Proving the ground-state spin of a ligand-centred triangle of ions of spin 1, 1/2 and 1/2 as the hopping varies

The cluster has six orbitals and eight electrons, with model parameters in eV:
- ion A: orbitals d₁ and d₂ at ε = −3; U = 3, J = 0.5
- ions B and C: orbital d₁ at ε = −1; U = 3
- ligand L: orbitals x and y at ε = 0; no interaction
Each atom has Σ εᵢnᵢ + U Σ nᵢ↑nᵢ↓, plus Kanamori's (U − 5J/2)nᵢnⱼ − 2J Sᵢ·Sⱼ + J(c†ᵢ↑c†ᵢ↓cⱼ↓cⱼ↑ + h.c.) for each pair of its orbitals. The hopping −t Σσ (c†ᵢσ cⱼσ + h.c.) has t = 1.2 for A(d₁)–L(x); t = −0.6 for B(d₁)–L(x) and C(d₁)–L(x); t = 1.04 for B(d₁)–L(y); t = −1.04 for C(d₁)–L(y).

Let H(λ) be this Hamiltonian with every hopping multiplied by λ. E(S) is the finite model's lowest energy with eight electrons and total spin S. Which spin is lowest at each point of 1 ≤ λ ≤ 1.6?

Lower bounds are rounded down, intervals where the spin is proved are rounded inwards, and those that contain a crossing outwards. Percentages come from the printed intervals.

Values on a grid prove nothing in between, but each E is a minimum of functions linear in λ, and so is concave. It therefore lies above the chord through any two lower bounds, between their points, and below the straight line ⟨H(λ)⟩ of any one trial state, whose slope is that state's hopping energy per unit λ. The lower bounds below come from verified Cholesky factorizations (the numbers of multiplets are 105 for S = 0 and 105 for S = 1; 0.05 s in all), and the lines from the lowest state at each point, rounded upwards.

λ | E(0) ≥ | line above E(0) | E(1) ≥ | line above E(1) | other spins ≥
1 | −8.3504 | −5.0953 − 3.2549λ | −8.3729 | −5.0435 − 3.3293λ | −8.0562
1.08 | −8.6307 | −3.3543 − 4.8854λ | −8.6451 | −4.8959 − 3.4713λ | −8.2531
1.1 | −8.7287 | −3.3216 − 4.9154λ | −8.7148 | −4.8606 − 3.5037λ | −8.3030
1.6 | −11.3191 | −2.7228 − 5.3726λ | −10.6124 | −4.2071 − 4.0032λ | −9.6123

The lines above E(0) from λ = 1.1 and 1.6 meet at λ ≈ 1.309711, at a height of −9.7594. The nearest rival chord, under E(1), is at −9.5107 there and clears both ends too, so S = 0 on that whole interval. Between λ = 1.08 and 1.1, the chord under E(0) minus the line −4.8959 − 3.4713λ above E(1) goes from 0.014204 to −0.01437, which gives S = 1 from 1.08 up to 1.089. Between λ = 1.1 and 1.08, the chord under E(1) minus the line −3.3216 − 4.9154λ above E(0) goes from 0.01374 to −0.014868, which gives S = 0 from 1.1 down to 1.0904. The points were chosen one at a time, each near the middle of a long stretch that was still open. Using every interval's chords and the lines from its two ends, they decide this much:

point added | proved | share of the range left open
1 and 1.6 | S = 1 on (1, 1.013); S = 0 on (1.17, 1.6) | 26%
1.1 | S = 1 on (1, 1.049); S = 0 on (1.091, 1.6) | 7.0%
1.08 | S = 1 on (1, 1.0899); S = 0 on (1.0904, 1.6) | 0.083%

The triplet and the singlet cross somewhere in 1.0899 ≤ λ ≤ 1.0904. At λ = 1.1 their lines' slopes are −3.5037 and −4.9154, so raising λ favours the singlet.